CH⁶⁺ at a bond length of 1: bounding the mean inverse distance from the nucleus of charge 6 from both sides by a moment bootstrap

An electron moves around two fixed nuclei on the z axis: A, of charge 6, at z = −0.5, and B, of charge 1, at z = 0.5. Its distances are a from A and b from B. E is the ground-state energy. In atomic units, without the constant Coulomb energy between A and B,
  H = −∇²/2 + V, with V = −6/a − 1/b.
Take it as known from a trial state that E ≤ −19.0019. The trial state's other means are not bounds, however. The task is to bound the mean inverse distance from the nucleus of charge 6 in the exact state, without a basis set.

The configurations are |a − b| ≤ 1 ≤ a + b. Let c = (a² + b² − 1)/(2ab), the cosine of the angle between the directions to A and B. The lowest state is unique and has no nodes, so it is a function of a and b. With Δ = ∇²,
  |∇a|² = 1, |∇b|² = 1, ∇a·∇b = c, Δa = 2/a, Δb = 2/b.
The quantity to bound is the mean of O = 1/a. In the trial state, which comes from a large variational calculation, this mean is about 5.999 (computed).

Let ψ be the lowest state, ⟨X⟩ the mean of X with weight |ψ|², and g = ∇ ln ψ. For any function f, ⟨f(H − E)⟩ = 0, which after integrating by parts reads
  ⟨f|g|²/2 + f(V − E) − Δf/4⟩ = 0.
For any vector field Y, integrating by parts gives
  ⟨Y·g + div Y/2⟩ = 0,
where div(h∇v) = ∇h·∇v + hΔv. Here Y and ∇f must stay bounded near the charges, have no jumps, and grow at most like a power, so that no boundary term is left. The bootstrap keeps a few of these identities, forgets that they come from a wave function, and allows any probability distribution of the configuration and of g that satisfies them. The bound is the most extreme mean of any allowed distribution. An identity that this distribution already satisfies can't improve it alone. One that it violates may not either, if other distributions tie with it. To prove a bound, add the identities with multipliers, so that f and Y become sums. Completing the square in g gives
  ⟨f(V − E) − Δf/4 + div Y/2 − |Y|²/(2f)⟩ ≤ 0, provided that f ≥ 0.
As f ≥ 0, this stays true with E raised to −19.0019. Call the function in these brackets U. Then if O + U ≥ C everywhere, ⟨O⟩ ≥ C, and if O − U ≤ C everywhere, ⟨O⟩ ≤ C. “Proved” means that this was verified rigorously for all configurations by Bernstein subdivision. Proved bounds are rounded outwards. Limits are for ε → 0⁺, and a vanishing probability can still add to a mean that is large there. The distributions are rounded, so they meet even the kept identities only to within about 3% of their terms.

Each round scans a list of 26 simple identities (27 for the upper bound) for single additions, taking each f with its matching Y. It also looks for groups, by adding all the identities up to some degree and, if they gain, dropping the least useful in turn. It sets aside additions that gain too little, are numerically doubtful, or would bring more than 6 new identities or 14 in all. Of the rest it keeps the one with the largest estimate of ln(old gap/new gap)/(n + 1), even if another has a better bound. Here n is the number of identities added, and the gap is to the trial state's mean of O. Any other additions shown are picked afterwards, and only if their bounds are worse and don't nearly tie. The tests on the distributions also come afterwards, and play no part in the choice.

First the lower bound. Start with (1), (2) and (3):
  (1) f = 1: ⟨|g|²⟩/2 − 6⟨1/a⟩ − ⟨1/b⟩ − E = 0.
  (2) Y = ∇a: ⟨∇a·g⟩ + ⟨1/a⟩ = 0.
  (3) Y = ∇b: ⟨∇b·g⟩ + ⟨1/b⟩ = 0.
With f = 0.3 and Y = 0.8∇a + 0.3∇b, ⟨O⟩ ≥ 3.6 is proved.
The allowed distribution with the smallest ⟨O⟩ is about this one (computed), which no wave function has:
  probability 0.68 at a = 0.2, b = 1.2 (on the axis, on the side of A), with g = −2.67∇a − ∇b
  probability 0.32 at a = 1.2, b = 0.2 (on the axis, on the side of B), with g = −2.67∇a − ∇b
  probability 1.5ε at a = 1 + ε, b = ε (at B), with g = −2.67∇a − ∇b

Round 1. Some of the candidate identities, tested on this distribution with E = −19.0019:
  (4) f = a²: ⟨a²|g|²⟩/2 − 3/2 − ⟨a²/b⟩ − 6⟨a⟩ − E⟨a²⟩ = 0.
    Here the left side is 3.29 − 1.50 − 3.83 − 3.12 + 9.27 ≈ 4.11.
  (5) Y = a²∇b: ⟨a²∇b·g⟩ + ⟨a²/b⟩ + ⟨ac⟩ = 0.
    Here the left side is −1.79 + 3.83 + 0.52 ≈ 2.56.
  (6) f = a: ⟨a|g|²⟩/2 − ⟨1/a⟩/2 − 6 − ⟨a/b⟩ − E⟨a⟩ = 0.
    Here the left side is 3.50 − 1.83 − 6.00 − 3.53 + 9.88 ≈ 2.02.
  (7) Y = a∇a: ⟨a∇a·g⟩ + 3/2 = 0.
    Here the left side is −1.91 + 1.50 ≈ −0.41.
  (8) Y = a∇b: ⟨a∇b·g⟩ + ⟨a/b⟩ + ⟨c⟩/2 = 0.
    Here the left side is −1.91 + 3.53 + 0.50 ≈ 2.12.
  (9) f = b²: ⟨b²|g|²⟩/2 − 3/2 − 6⟨b²/a⟩ − ⟨b⟩ − E⟨b²⟩ = 0.
    Here the left side is 6.7 − 1.5 − 29.4 − 0.9 + 18.8 ≈ −6.3.
  (10) Y = b²∇a: ⟨b²∇a·g⟩ + ⟨b²/a⟩ + ⟨bc⟩ = 0.
    Here the left side is −3.64 + 4.91 + 0.88 ≈ 2.15.
  (11) Y = b²∇b: ⟨b²∇b·g⟩ + 2⟨b⟩ = 0.
    Here the left side is −3.64 + 1.76 ≈ −1.88.
  (12) Y = a²∇a: ⟨a²∇a·g⟩ + 2⟨a⟩ = 0.
    Here the left side is −1.79 + 1.04 ≈ −0.75.
  (13) f = ab: ⟨ab|g|²⟩/2 − ⟨a/b⟩/2 − ⟨b/a⟩/2 − ⟨a⟩ − 6⟨b⟩ − ⟨c⟩/2 − E⟨ab⟩ = 0.
    Here the left side is 1.62 − 1.77 − 2.07 − 0.52 − 5.28 − 0.50 + 4.56 ≈ −3.96.
  (14) Y = ab∇a: ⟨ab∇a·g⟩ + 3⟨b⟩/2 + ⟨ac⟩/2 = 0.
    Here the left side is −0.88 + 1.32 + 0.26 ≈ 0.70.
  (15) Y = ab∇b: ⟨ab∇b·g⟩ + 3⟨a⟩/2 + ⟨bc⟩/2 = 0.
    Here the left side is −0.881 + 0.780 + 0.440 ≈ 0.339.
Adding identities to those kept so far would give (computed):
  (6), (7) and (8): ⟨O⟩ ≥ 4.90
  (9), (10) and (11): ⟨O⟩ ≥ 4.60
  (4), (5) and (12): ⟨O⟩ ≥ 5.43
  (13), (14) and (15): no gain (meaning under about 1% of what is left to gain)
Keep (4), (5) and (12). Leaving one of them out would give, for example (computed):
  (4) and (5) alone: ⟨O⟩ ≥ 5.31
  (4) and (12) alone: no gain
With f = 2.033 + 0.02a² and Y = (11.2 − 2a²)∇a + (0.066 + 2a²)∇b, ⟨O⟩ ≥ 5.42 is proved.

Round 2. Some of the candidate identities:
  (16) f = b: ⟨b|g|²⟩/2 − ⟨1/b⟩/2 − 1 − 6⟨b/a⟩ − E⟨b⟩ = 0.
  (17) Y = b∇a: ⟨b∇a·g⟩ + ⟨b/a⟩ + ⟨c⟩/2 = 0.
  (18) Y = b∇b: ⟨b∇b·g⟩ + 3/2 = 0.
Adding identities to those kept so far would give (computed):
  (6), (7) and (8): ⟨O⟩ ≥ 5.73
  (16), (17) and (18): ⟨O⟩ ≥ 5.61
  (6), (7) and (16): ⟨O⟩ ≥ 5.79
Keep (6), (7) and (16). Leaving one of them out would give, for example (computed):
  (7) and (16) alone: ⟨O⟩ ≥ 5.56
  (6) and (16) alone: ⟨O⟩ ≥ 5.54
With f = −0.0294 + 1.88a + 0.046b and Y = (0.04 + 11.5a − 1.9a²)∇a + (0.008 + 1.9a²)∇b, ⟨O⟩ ≥ 5.79 is proved.

Round 3. Some of the candidate identities:
  (19) f = a²b: ⟨a²b|g|²⟩/2 − ⟨a²/b⟩/2 − 3⟨b⟩/2 − ⟨a²⟩ − 6⟨ab⟩ − ⟨ac⟩ − E⟨a²b⟩ = 0.
  (20) Y = a²b∇a: ⟨a²b∇a·g⟩ + 2⟨ab⟩ + ⟨a²c⟩/2 = 0.
  (21) Y = a²b∇b: ⟨a²b∇b·g⟩ + 3⟨a²⟩/2 + ⟨abc⟩ = 0.
Adding identities to those kept so far would give (computed):
  (19), (20) and (21): ⟨O⟩ ≥ 5.955
  (8): no gain
  (18): no gain
Keep (19), (20) and (21). Leaving one of them out would give, for example (computed):
  (19) and (20) alone: ⟨O⟩ ≥ 5.878
  (19) and (21) alone: ⟨O⟩ ≥ 5.811
With f = 0.2434 + 2.3a − 0.032b − 1.093a² + 0.3a²b and Y = (1.42 + 13a − 8a² + 3a²b)∇a + (0.0145 + 1.57a² − 1.2a²b)∇b, ⟨O⟩ ≥ 5.953 is proved.
The allowed distribution with the smallest ⟨O⟩ is about this one (computed), which no wave function has:
  probability 0.578 at a = 0.307, b = 0.978 (on the side of A), with g = −5.85∇a − 0.062∇b
  probability 0.26 at a = 0.19, b = 1.19 (on the axis, on the side of A), with g = −6.06∇a − 0.032∇b
  probability 0.1 at a = 0.042, b = 0.958 (between A and B, on the side of A), with g = −6.36∇a − 0.049∇b
  probability 0.053 at a = 0.215, b = 0.785 (between A and B, on the side of A), with g = −5.87∇a − 0.065∇b
  probability 0.006 at a = 1.6, b = 1.5 (on the side of B), with g = −5.95∇a + 0.26∇b
  probability 0.003 at a = 1.55, b = 0.55 (on the axis, on the side of B), with g = −4.04∇a − 1.41∇b
  probability 0.027ε at a = 1 + ε, b = ε (at B), with g = −4.43∇a − 1.1∇b

Round 4. Some of the candidate identities, tested on this distribution with E = −19.0019:
  (22) Y = a³∇a: ⟨a³∇a·g⟩ + 5⟨a²⟩/2 = 0.
    Here the left side is −0.314 + 0.223 ≈ −0.091.
  (17) as above.
    Here the left side is −6.10 + 5.95 + 0.08 ≈ −0.07.
  (18) as above.
    Here the left side is −1.40 + 1.50 ≈ 0.10.
Adding identities to those kept so far would give (computed):
  (22): ⟨O⟩ ≥ 5.977
  (17): ⟨O⟩ ≥ 5.956
  (18): no gain
Keep (22). With f = 0.0343 + 2.1a − 0.003b − 1.1078a² + 0.74a²b and Y = (0.24 + 12.2a − 7.4a² − 0.7a³ + 5.3a²b)∇a + (−0.004 + 1.44a² − 0.2a²b)∇b, ⟨O⟩ ≥ 5.976 is proved.

Now the upper bound. Start with (1), (2) and (3).
With f = 0.3 and Y = 2.8∇a + 0.3∇b, ⟨O⟩ ≤ 10.4 is proved.
The allowed distribution with the largest ⟨O⟩ is about this one (computed), which no wave function has:
  probability 1 at a = 0.2, b = 1.2 (on the axis, on the side of A), with g = −9.33∇a − ∇b
  probability 9.5ε at a = 1 + ε, b = ε (at B), with g = −9.33∇a − ∇b
  probability 5.3ε at a = ε, b = 1 + ε (at A), with g = −9.33∇a − ∇b

Round 1. Some of the candidate identities, tested on this distribution with E = −19.0019:
  (16) as above.
    Here the left side is 64.0 − 5.2 − 1.0 − 67.8 + 22.8 ≈ 12.8.
  (17) as above.
    Here the left side is −12.4 + 11.3 + 0.5 ≈ −0.6.
  (18) as above.
    Here the left side is −12.4 + 1.5 ≈ −10.9.
  (23) f = a³: ⟨a³|g|²⟩/2 − 3⟨a⟩ − ⟨a³/b⟩ − 6⟨a²⟩ − E⟨a³⟩ = 0.
    Here the left side is 0.43 − 0.60 − 9.51 − 0.24 + 0.15 ≈ −9.77.
  (22) as above.
    Here the left side is −0.083 + 0.100 ≈ 0.017.
  (24) Y = a³∇b: ⟨a³∇b·g⟩ + ⟨a³/b⟩ + 3⟨a²c⟩/2 = 0.
    Here the left side is −0.08 + 9.51 + 0.06 ≈ 9.49.
  (6) as above.
    Here the left side is 10.7 − 5.2 − 6.0 − 9.7 + 3.8 ≈ −6.4.
  (7) as above.
    Here the left side is −2.07 + 1.50 ≈ −0.57.
  (8) as above.
    Here the left side is −2.07 + 9.67 + 0.50 ≈ 8.10.
Adding identities to those kept so far would give (computed):
  (16), (17) and (18): ⟨O⟩ ≤ 7.1
  (22), (23) and (24): ⟨O⟩ ≤ 6.5
  (6), (7) and (8): ⟨O⟩ ≤ 7.2
Keep (22), (23) and (24). Leaving one of them out would give, for example (computed):
  (22) and (23) alone: no gain
With f = 1.832 + 0.06a³ and Y = (12 − 2a³)∇a + (0.07 + 2a³)∇b, ⟨O⟩ ≤ 6.51 is proved.

Round 2. Adding identities to those kept so far would give (computed):
  (16), (17) and (18): ⟨O⟩ ≤ 6.33
  (6), (7), (8) and (18): ⟨O⟩ ≤ 6.04
  (18): ⟨O⟩ ≤ 6.42
Keep (6), (7), (8) and (18). Leaving one of them out would give, for example (computed):
  (6), (7) and (18) alone: ⟨O⟩ ≤ 6.09
  (6), (8) and (18) alone: ⟨O⟩ ≤ 6.30
  (6), (7) and (8) alone: ⟨O⟩ ≤ 6.07
With f = 2.11166 − 1.92a + 0.255a³ and Y = (12.71 − 11.5a + 1.4a³)∇a + (0.0672 + 0.21a − 0.036b + 0.17a³)∇b, ⟨O⟩ ≤ 6.039 is proved.

Round 3. Adding identities to those kept so far would give (computed):
  (5): no gain
  (17): ⟨O⟩ ≤ 6.025
  (12): ⟨O⟩ ≤ 6.020
Keep (12). With f = 1.8433 − 2.073a + 0.4a³ and Y = (11.028 − 12.5a + 0.7a² + 2a³)∇a + (0.0704 + 0.16a − 0.045b − 0.06a³)∇b, ⟨O⟩ ≤ 6.021 is proved.
The allowed distribution with the largest ⟨O⟩ is about this one (computed), which no wave function has:
  probability 0.6197 at a = 0.212, b = 0.921 (on the side of A), with g = −5.99∇a − 0.044∇b
  probability 0.21 at a = 0.49, b = 1.33 (on the side of A), with g = −6.07∇a − 0.094∇b
  probability 0.17 at a = 0.062, b = 1.062 (on the axis, on the side of A), with g = −5.98∇a − 0.019∇b
  probability 0.0003 at a = 1.25, b = 0.25 (on the axis, on the side of B), with g = −12.1∇a − 4.26∇b
  probability 0.044ε at a = 1 + ε, b = ε (at B), with g = −7.21∇a − ∇b

Round 4. Some of the candidate identities, tested on this distribution with E = −19.0019:
  (5) as above.
    Here the left side is −0.209 + 0.115 + 0.055 ≈ −0.039.
  (11) as above.
    Here the left side is −2.09 + 2.06 ≈ −0.03.
  (15) as above.
    Here the left side is −0.532 + 0.368 + 0.120 ≈ −0.044.
Adding identities to those kept so far would give (computed):
  (5): ⟨O⟩ ≤ 6.0126
  (11): no gain
  (15): ⟨O⟩ ≤ 6.0180
Keep (5). With f = 1.93304 − 2.06a + 0.3871a³ and Y = (11.57 − 12.4a + 0.6a² + 2a³)∇a + (0.0604 + 0.25a − 0.038b − 0.3a² + 0.25a³)∇b, ⟨O⟩ ≤ 6.0128 is proved.

Together, 5.976 ≤ ⟨O⟩ ≤ 6.0128.